Anticommuting sets for seven Pauli strings on four qubits

Each site has a spin ½ with Pauli matrices X, Y, Z, and a string is a product of these. Enclose the lowest eigenvalue E₀ of
  (a) H = −Y₃ − 3X₄ + 4Z₁Y₂ − 3Z₁X₄ + X₂Z₃ + Z₃Z₄ − X₃Y₄
  (b) H = Y₃ − X₄ − Z₁Y₂ + Z₁X₄ + X₂Z₃ + Z₃Z₄ + X₃Y₄
  (c) H = 4Y₃ + 2X₄ − Z₁Y₂ + 4Z₁X₄ − 4X₂Z₃ + Z₃Z₄ − X₃Y₄

Bounds are rounded outwards (lower ones down, upper ones up). Percentages come from the rounded numbers as printed.

(a) Giving each term its own lowest eigenvalue, E₀ ≥ −14. These terms anticommute:
  Y₃ with X₂Z₃, Z₃Z₄, X₃Y₄
  X₄ with Z₃Z₄, X₃Y₄
  Z₁Y₂ with X₂Z₃
  Z₁X₄ with Z₃Z₄, X₃Y₄
  X₂Z₃ with X₃Y₄
A sum Σ aP of mutually anticommuting strings squares to Σ a², so it is at least −√(Σ a²). Splitting the terms into such groups,
  4Z₁Y₂ + X₂Z₃ ≥ −√(16 + 1) = −√17
  −3X₄ + Z₃Z₄ ≥ −√(9 + 1) = −√10
  −3Z₁X₄ − X₃Y₄ ≥ −√(9 + 1) = −√10
  −Y₃ ≥ −1
and E₀ ≥ −1 − 2√10 − √17 ≥ −11.4477.

Putting a = ⟨P⟩ gives Σ⟨P⟩² ≤ 1 on any such set. These inequalities can be added with weights, even where the sets overlap. The weighted sets
  8 × {Z₁Y₂, X₂Z₃}
  1 × {X₄, Z₃Z₄}
  6 × {Z₁X₄, Z₃Z₄}
  2 × {Y₃, X₂Z₃, X₃Y₄}
  5 × {X₄, X₃Y₄}
add up to 2⟨Y₃⟩² + 6⟨X₄⟩² + 8⟨Z₁Y₂⟩² + 6⟨Z₁X₄⟩² + 10⟨X₂Z₃⟩² + 7⟨Z₃Z₄⟩² + 7⟨X₃Y₄⟩² ≤ 22. By Cauchy–Schwarz, with each squared coupling divided by its coefficient in that sum,
  ⟨H⟩² ≤ 22·(1/2 + 9/6 + 16/8 + 9/6 + 1/10 + 1/7 + 1/7) = 4532/35,
so E₀ ≥ −11.3792.

For an upper bound, start from the state with Z₁ = Y₃ = X₄ = 1, Y₂ = −1. With c = cos θ and s = sin θ, U = exp(iθG/2) has U†PU = cP + i·sPG if P anticommutes with G. Apply U for
  G = X₂X₃, c₁ = 40/41, s₁ = 9/41
Only products of the fixed strings have nonzero means in the starting state, so ⟨Y₃⟩ = c₁ = 40/41, ⟨X₄⟩ = ⟨Z₁X₄⟩ = 1, ⟨Z₁Y₂⟩ = −c₁ = −40/41, ⟨X₂Z₃⟩ = −s₁ = −9/41, ⟨Z₃Z₄⟩ = ⟨X₃Y₄⟩ = 0. This gives ⟨H⟩ = −40/41 − 3 + 4·(−40/41) − 3 − 9/41 = −455/41 ≤ −11.0975.

Hence −11.3792 ≤ E₀ ≤ −11.0975, a gap of 2.5% of the trial energy's depth below the spectrum's mean (at 0). Numerically (uncertified) E₀ ≈ −11.1010, so the lower bound has 99% of the slack. In the numerical ground state the sets have Σ⟨P⟩² ≈ 1.00, 1.00, 1.00, 1.00, 1.00. Equality in the bound would need, among other things, ⟨X₃Y₄⟩ ≈ 0.28 and ⟨Z₃Z₄⟩ ≈ −0.28, where that state has 0.001 and −0.003.

(b) Term by term, E₀ ≥ −7. Grouping the terms,
  X₂Z₃ + Y₃ + X₃Y₄ ≥ −√(1 + 1 + 1) = −√3
  Z₁X₄ + Z₃Z₄ ≥ −√(1 + 1) = −√2
  −Z₁Y₂ − X₄ ≥ −2 (term by term)
and E₀ ≥ −2 − √2 − √3 ≥ −5.1463.

The weighted sets
  5 × {Z₁Y₂, X₂Z₃}
  3 × {X₄, Z₃Z₄}
  5 × {Z₁X₄, Z₃Z₄}
  6 × {Y₃, X₂Z₃, X₃Y₄}
  2 × {X₄, X₃Y₄}
add up to 6⟨Y₃⟩² + 5⟨X₄⟩² + 5⟨Z₁Y₂⟩² + 5⟨Z₁X₄⟩² + 11⟨X₂Z₃⟩² + 8⟨Z₃Z₄⟩² + 8⟨X₃Y₄⟩² ≤ 21. By Cauchy–Schwarz,
  ⟨H⟩² ≤ 21·(1/6 + 1/5 + 1/5 + 1/5 + 1/11 + 1/8 + 1/8) = 5117/220,
so E₀ ≥ −4.8228.

For an upper bound, take these blocks side by side (unnormalized, with Z = 1 on ↑):
  |↓⟩ on site 1, with ⟨Z₁⟩ = −1
  (6 − i)|↑↑↑⟩ + 6|↑↑↓⟩ + (−4 − 5i)|↑↓↑⟩ + (−3 − 5i)|↑↓↓⟩ + (−3 − 5i)|↓↑↑⟩ + (−4 − 5i)|↓↑↓⟩ − 6|↓↓↑⟩ + (−5 + i)|↓↓↓⟩ on sites 2, 3 and 4, with ⟨Y₂⟩ = −242/285, ⟨Y₃⟩ = −82/95, ⟨X₄⟩ = 56/57, ⟨X₂Z₃⟩ = −142/285, ⟨X₃Y₄⟩ = −2/285, ⟨Z₃Z₄⟩ = −23/285
A term's mean is the product of its parts' means in the blocks. This gives ⟨H⟩ = −82/95 − 56/57 − (−1)·(−242/285) + (−1)·(56/57) − 142/285 − 23/285 − 2/285 = −81/19 ≤ −4.2631.

Hence −4.8228 ≤ E₀ ≤ −4.2631, a gap of 13% of the trial energy's depth below the spectrum's mean (at 0). Numerically E₀ ≈ −4.2761, so the lower bound has 98% of the slack. In the ground state the sets have Σ⟨P⟩² ≈ 0.97, 0.97, 0.97, 1.00, 0.97. Equality in the bound would need, among other things, ⟨X₃Y₄⟩ ≈ −0.54, ⟨Z₃Z₄⟩ ≈ −0.54 and ⟨Z₁Y₂⟩ ≈ 0.87, where that state has −0.02, −0.07 and 0.84.

(c) Term by term, E₀ ≥ −17. Grouping the terms,
  −4X₂Z₃ + 4Y₃ − X₃Y₄ ≥ −√(16 + 16 + 1) = −√33
  4Z₁X₄ + Z₃Z₄ ≥ −√(16 + 1) = −√17
  −Z₁Y₂ + 2X₄ ≥ −3 (term by term)
and E₀ ≥ −3 − √17 − √33 ≥ −12.8677.

The weighted sets
  2 × {Z₁Y₂, X₂Z₃}
  2 × {X₄, Z₃Z₄}
  6 × {Z₁X₄, Z₃Z₄}
  8 × {Y₃, X₂Z₃, X₃Y₄}
  1 × {X₄, X₃Y₄}
add up to 8⟨Y₃⟩² + 3⟨X₄⟩² + 2⟨Z₁Y₂⟩² + 6⟨Z₁X₄⟩² + 10⟨X₂Z₃⟩² + 8⟨Z₃Z₄⟩² + 9⟨X₃Y₄⟩² ≤ 19. By Cauchy–Schwarz,
  ⟨H⟩² ≤ 19·(16/8 + 4/3 + 1/2 + 16/6 + 16/10 + 1/8 + 1/9) = 57019/360,
so E₀ ≥ −12.5852.

For an upper bound, take these blocks side by side:
  |↑↑⟩ − |↑↓⟩ on sites 1 and 4, with ⟨Z₁⟩ = 1, ⟨X₄⟩ = ⟨Z₁X₄⟩ = −1, ⟨Y₄⟩ = ⟨Z₄⟩ = 0
  5|↑↑⟩ + (−3 − 4i)|↑↓⟩ + (3 + 4i)|↓↑⟩ + 5|↓↓⟩ on sites 2 and 3, with ⟨Y₂⟩ = 4/5, ⟨X₃⟩ = ⟨Z₃⟩ = 0, ⟨Y₃⟩ = −4/5, ⟨X₂Z₃⟩ = 3/5
This gives ⟨H⟩ = 4·(−4/5) + 2·(−1) − 4/5 + 4·(−1) − 4·(3/5) = −62/5 = −12.4.

Hence −12.5852 ≤ E₀ ≤ −12.4, a gap of 1.5% of the trial energy's depth below the spectrum's mean (at 0). Numerically E₀ ≈ −12.4335, so the lower bound has 82% of the slack. In the ground state the sets have Σ⟨P⟩² ≈ 0.99, 0.99, 0.99, 1.00, 0.99. Equality in the bound would need, among other things, ⟨X₃Y₄⟩ ≈ 0.17 and ⟨Z₃Z₄⟩ ≈ −0.19, where that state has 0.01 and −0.05.